Three proposed lower bounds for masses 3/2, 1 and 1 and charges −1, −1 and 2

In the 3D continuum (ħ = 1), three particles with masses 3/2, 1 and 1 and charges −1, −1 and 2 have
H = p₁²/3 + p₂²/2 + p₃²/2 + 1/r₁₂ − 2/r₁₃ − 2/r₂₃.
E is the bottom of the spectrum at zero total momentum, with no exchange symmetry imposed.
Test these claims.
(a) With reduced masses 0.6 and 1/2, the cross term p₁·p₂ vanishes for s orbitals and the repulsion is positive, so E ≥ −1.2 − 1.
(b) Particle 1 has at least −1.2, and screens particle 2's attraction from 2 to 1, so E ≥ −1.2 − (1/2)·1²/2.
(c) p₃² = (p₁ + p₂)² ≤ 2p₁² + 2p₂² decouples the particles, with masses 3/8 and 1/3. Dropping the repulsion, E ≥ −(3/8)·2²/2 − (1/3)·2²/2.

Final and intermediate bounds are rounded outwards (lower ones down, upper ones up), with their coefficients rounded in the safe direction and the masses around a fixed centre up. The gap comes from the printed bounds.

1. A trial state. Any state's mean energy bounds E from above. Put r₁₂ = x + y, r₁₃ = x + z, r₂₃ = y + z, with volume r₁₂r₁₃r₂₃ dx dy dz. For the weight exp(−αx − βy − γz), let Π = αβγ. In units of 1/Π³, the overlap (the integral of 1) is 2(α + β + γ)(αβ + αγ + βγ) − 4Π, and the integral of 1/r₁₂ is 2α²β² + (α + β + γ)Π. By parts, ψ = e^(−F) has ⟨p²⟩ = ⟨∇²F⟩/2. Take ψ = exp(−r₁₂/2 − 7r₁₃/2 − 5r₂₃/2).
ψ² has (α, β, γ) = (8, 6, 12), Π = 576 and overlap 2·26·216 − 4·576 = 8928. 1/r₁₂ gives 2·48² + 14976 = 19584, 1/r₁₃ gives 2·96² + 14976 = 33408 and 1/r₂₃ gives 2·72² + 14976 = 25344.
Then p₁² gives (1/2)·19584 + (7/2)·33408 = 126720, p₂² gives (1/2)·19584 + (5/2)·25344 = 73152 and p₃² gives (7/2)·33408 + (5/2)·25344 = 180288. The kinetic energy is (1/3)·126720 + (1/2)·73152 + (1/2)·180288 = 168960 and the net attraction is −19584 + 2·33408 + 2·25344 = 97920.
Multiplying the exponents by λ gives ⟨H⟩ ≤ 18.925λ² − 10.967λ. At λ ≈ 0.2897, E ≤ −10.967²/(4·18.925) ≤ −1.588.

2. A bound that holds. Since p₃² = (p₁ + p₂)² = p₁²/8 − p₂²/7 + (8/7)((7/8)p₁ + p₂)², the kinetic energy is at least that of masses 1.27 and 7/6 around a fixed centre. Without 1/r₁₂ the ground state is exp(−2.54r₁₃ − 7r₂₃/3), at −2.54 − 7/3 = −731/150, and the next level is 7/4 higher. The bare ground state has ⟨r₁₂⟩ = 3/5.08 + 3/(14/3) − (3·2.54² + 7·2.54·(7/3) + 3·(7/3)²)/(2·(731/150)³) ≤ 0.9001, so by Cauchy–Schwarz 1/r₁₂ is at least 1/0.9001 times its projector. That lifts this one state and leaves the next level where it is.
E ≥ −731/150 + min(1/0.9001, 7/4) ≥ −3.763.

3. The claims.
(a) comes to −2.2, which the bounds here don't decide. The argument fails. The term p₁·p₂ takes both signs, and a correlated state can make it negative.
(b) comes to −1.45, and is false: the trial state lies at least 0.138 below it. By Newton's theorem 1/r₂₃ is the most that a spherical cloud can repel, so this is an upper bound.
(c) comes to −1.417 (rounded down), and is false: the trial state lies at least 0.171 below it. That raises the kinetic energy, where a lower bound has to lower it.

Result: −3.763 ≤ E ≤ −1.588. The gap is 137% of the trial state's total binding, 1.588.